A Delsarte–Yudin test of an eigenspace embedding of a Hadamard graph of order 36 as a ground state of 1/r⁶ on S³⁵

N = 144 classical particles lie on the unit sphere in ℝ³⁶, and r is the chord between two. The energy E sums 1/r⁶ over all 10296 pairs, and E₀ is its minimum. The candidate is the vertices of a Hadamard graph of order 36, which is distance-regular with intersection array {36, 35, 18, 1; 1, 18, 35, 36}, projected on the eigenspace −6 of its adjacency matrix and normalized.

Bounds are rounded outwards (lower ones down, upper ones up). Unlike other decimals, differences from a bound (also as percentages) use its printed value.

A vertex has 36, 70, 36, 1 others at graph distances 1, 2, 3, 4. The eigenvalue equation for the inner products t_i at distance i reads 36t₁ = −6, 1 + 35t₂ = −6t₁, 18t₁ + 18t₃ = −6t₂, 35t₂ + t₄ = −6t₃, so they are −1/6, 0, 1/6, −1. Their squares sum to 4 over all vertices, which confirms the dimension 144/4 = 36.

With t = x·y = 1 − r²/2, a pair has f(t) = 1/(2 − 2t)³. The zonal polynomials of S³⁵ are P₁ = t, P₂ = (36t² − 1)/35, P₃ = (38t³ − 3t)/35, P₄ = (1520t⁴ − 228t² + 3)/1295, … Decimals are calculated from unrounded values, and then rounded.
t | partners n | f | P₂ | P₃ | P₄
−1 | 1 | 1/64 | 1 | −1 | 1
−1/6 | 36 | 27/343 | 0 | 1/108 | −5/2997
0 | 70 | 1/8 | −1/35 | 0 | 3/1295
1/6 | 36 | 27/125 | 0 | −1/108 | −5/2997
So E/N = ½ Σ n f = 9.6877. The candidate's structure factors S_k = 1 + Σ n P_k are S₁ = 0, S₂ = 0, S₃ = 0, S₄ = 680/333, so it's a 3-design. Any configuration's S_k are sums of squares, and for h = Σ c_k P_k,
2E/N = 144c₀ − h(1) + Σ n (f − h) + Σ_(k≥1) c_k S_k.
A bound needs h ≤ f and c₁, c₂, … ≥ 0.

Interpolating f at its own −1, −1/6, −1/6, 0, 0, 1/6, 1/6 gives Newton coefficients 1/64, 831/10976, 5841/38416, 11511/38416, 18945/38416, 0.94979, 1.6646, and h = 0.15061 + 0.50192 P₁ + 1.0612 P₂ + 1.782 P₃ + 2.1795 P₄ + 2.2291 P₅ + 1.1373 P₆. It proves E₀/N ≥ 6.323, and misses the candidate by (c₄S₄ + c₆S₆)/2 ≈ 3.36.

In an ideal 3-design, the 143 partners would have Σt = −1, Σt² = 3, Σt³ = −1. Gauss quadrature puts them at the roots of 107t² + 35t − 2, that is at −0.3767, 0.0496, with weights 18.99, 124.01. Let h touch f nearby. The divided differences of f at −3/8, −3/8, 1/15, 1/15 are
order 0: 64/1331, 64/1331, 3375/21952, 3375/21952
order 1: 1536/14641, 0.23923, 151875/307328
order 2: 0.30412, 0.57724
order 3: 0.61838
Newton's products expand as
t + 3/8 = 3/8 + P₁
(t + 3/8)² = 97/576 + (3/4) P₁ + (35/36) P₂
(t + 3/8)²(t − 1/15) = 83/8640 + (1031/6080) P₁ + (287/432) P₂ + (35/38) P₃
So h = 0.14458 + 0.43786 P₁ + 0.7065 P₂ + 0.56956 P₃. The slack f − h = (225/70306082)(t + 3/8)²(t − 1/15)²(302259 − 471770t + 193227t²)/(1 − t)³ is nonnegative on [−1, 1). Hence E₀/N ≥ (144c₀ − h(1))/2 ≈ (144 × 0.14458 − 1.8585)/2, and
9.480 ≤ E₀/N ≤ 9.688.

These bounds differ by 0.208, which is 18% of the 1.13 saved over random positions. Of the slack, 41.5% comes from t = −1, 16.0% from t = −1/6, 10.2% from t = 0 and 32.3% from t = 1/6.

Lower degrees give 8.75 (degree 1, contacts at −0.007) and 9.15 (degree 2, contacts at −1, 0.014).